The two lowest [3,1]D levels of four electrons on a many-valley donor of charge 10, by Lehmann's method

In an isotropic effective-mass model, four electrons with spin and valley labels are bound to a fixed charge Z = 10. In the continuum and in effective hartree, H = Σᵢ(pᵢ²/2 − 10/rᵢ) + Σᵢ<ⱼ 1/rᵢⱼ. The sector [3,1]D has an orbital function of Young symmetry [3,1] (three electrons can share an orbital, but not four), L = 2 and even parity, with multiplets at E₁ ≤ E₂ ≤ …. Enclose E₁ and E₂.

Bounds and ranges are rounded outwards (lower ends down, upper ends up), with c and η rounded up. Gaps and the last table's ranges come from the printed numbers.

For a large nuclear charge Z, first-order perturbation theory gives:
order as Z → ∞ | configuration | energy | at Z = 10
1 | 1s³3d | −(14/9)Z² + 2.2078Z | −133.48
2 | 1s³4d | −(49/32)Z² + 2.0622Z | −132.50
3 | 1s³5d | −(38/25)Z² + 1.9948Z | −132.05

Lehmann's method needs a proved count of the [3,1]D levels below some ρ. Bazley's inequality 1/r₁₂ ≥ P(P r₁₂ P)⁻¹P gives solvable Hamiltonians below H, where P projects on pairs from a set of hydrogenic and compact Slater-type orbitals. All omitted orbitals of each l are lowered to the first of them (marked ≥) and feel no repulsion, so the lowest state that uses one is infinitely degenerate, and caps every bound.
orbitals | states | cap (core + omitted orbitals) | E₁ ≥ | E₂ ≥ | E₃ ≥
no repulsion | – | – | −155.556 | −153.125 | −152
1s, 3d–5d | 255 | [3]S + ≥6d at −137.675 | −139.057 | −137.844 | −137.675
1s, 3d–7d + 5 compact | 6156 | [3]S + ≥8d at −133.499 | −135.487 | −134.274 | −133.711
1s, 3d–7d + 9 compact | 18504 | [3]S + ≥8d at −133.242 | −135.226 | −134.015 | −133.454
1s, 3d–7d + 14 compact | 50206 | [3]S + ≥8d at −133.138 | −135.117 | −133.909 | −133.349

From above, 500 Gaussians exp(−Σ aᵢⱼ rᵢ·rⱼ) times (uₓ + iu_y)(vₓ + iv_y), with u and v linear in the rᵢ, projected on [3,1]D, give E₁ ≤ −134.77759 and E₂ ≤ −133.5855. E₁ and E₂ are at least 0.86 apart; E₂ and E₃ are at least 0.23 apart. So exactly two levels lie below ρ = −133.349.

If (H − x)(H − ρ)/(H + c) is negative on a j-dimensional trial space, with H + c > 0, at least j levels lie between x and ρ. For normalized Ritz vectors ψᵢ with values Uᵢ, the inverse is needed only on Rᵢ = (H − Uᵢ)ψᵢ, and only from above (Goerisch). Split H into kinetic and potential energy, T + V. In this sector H ≥ −135.117, so a dilation gives 0.9T + V ≥ −135.117/0.9. Hence H + c ≥ 0.1(T + 40) for c = 154.2 ≥ 0.1 × 40 + 135.117/0.9. Heat kernels then give a matrix η ≥ ⟨Rᵢ,(T + 40)⁻¹Rⱼ⟩. As (ρ + c)/0.1 ≤ 209, level i loses about 209ηᵢᵢ/(ρ − Uᵢ) while that is well below the spacings. Otherwise a higher vector's loss can drag down the levels beneath it. The proved bounds solve the whole 2×2 problem, in ball arithmetic.
15 Gaussians (2.5 s):
  U₁ = −134.592, ‖R₁‖² = 2420, η₁₁ = 0.159, proved E₁ ≥ −153.5
  U₂ = −133.4114, ‖R₂‖² = 2410, η₂₂ = 0.157, proved E₂ ≥ −145.9
50 Gaussians (12 s):
  U₁ = −134.764, ‖R₁‖² = 709, η₁₁ = 0.0107, proved E₁ ≥ −139.79
  U₂ = −133.571, ‖R₂‖² = 677, η₂₂ = 0.00912, proved E₂ ≥ −135.95
180 Gaussians (120 s):
  U₁ = −134.7773, ‖R₁‖² = 168, loss ≈ 209 × 3.19×10⁻⁴/1.43 = 0.047, proved E₁ ≥ −134.8256
  U₂ = −133.585, ‖R₂‖² = 170, loss ≈ 209 × 4.02×10⁻⁴/0.236 = 0.36, proved E₂ ≥ −133.933
500 Gaussians (880 s):
  U₁ = −134.77759, ‖R₁‖² = 44.8, loss ≈ 209 × 1.74×10⁻⁵/1.43 = 0.0025, proved E₁ ≥ −134.78014
  U₂ = −133.5855, ‖R₂‖² = 44.5, loss ≈ 209 × 2.21×10⁻⁵/0.237 = 0.019, proved E₂ ≥ −133.6051

Lower bounds with 500 Gaussians, and gaps relative to binding energies of about 2.72 and 1.53:
method | E₁ | E₂
comparison Hamiltonian | −135.117 (12%) | −133.909 (21%)
Lehmann without the weight 1/(H + c) | −322 (6900%) | −166.0 (2100%)
one vector, ρ = the next comparison level | −134.78163 (0.15%) | −133.6051 (1.3%)
one vector, ρ = the bound just proved for the level above | −134.78065 (0.11%) | −133.6051 (1.3%)
both vectors together | −134.78014 (0.094%) | −133.6051 (1.3%)
For E₁, moving ρ from −133.909 to −133.349 by including the higher vector narrows the gap by a factor of 1.6.

The [3,1]D continuum starts at the lowest [3]S level of three electrons, which a separate calculation puts in [−132.0533, −132.0532]. The best enclosures follow, with each binding energy also written as 24.5/ν². The last two columns are the trial states', and uncertified.
i | Eᵢ | Eᵢ − E₁ | binding | ν | ⟨Σrᵢ⟩ | repulsion
1 | [−134.78014, −134.77759] | 0 | [2.7242, 2.7270] | [2.9973, 2.9990] | 1.98 | 19.48
2 | [−133.6051, −133.5855] | [1.172, 1.195] | [1.532, 1.552] | [3.973, 4.000] | 3.48 | 18.46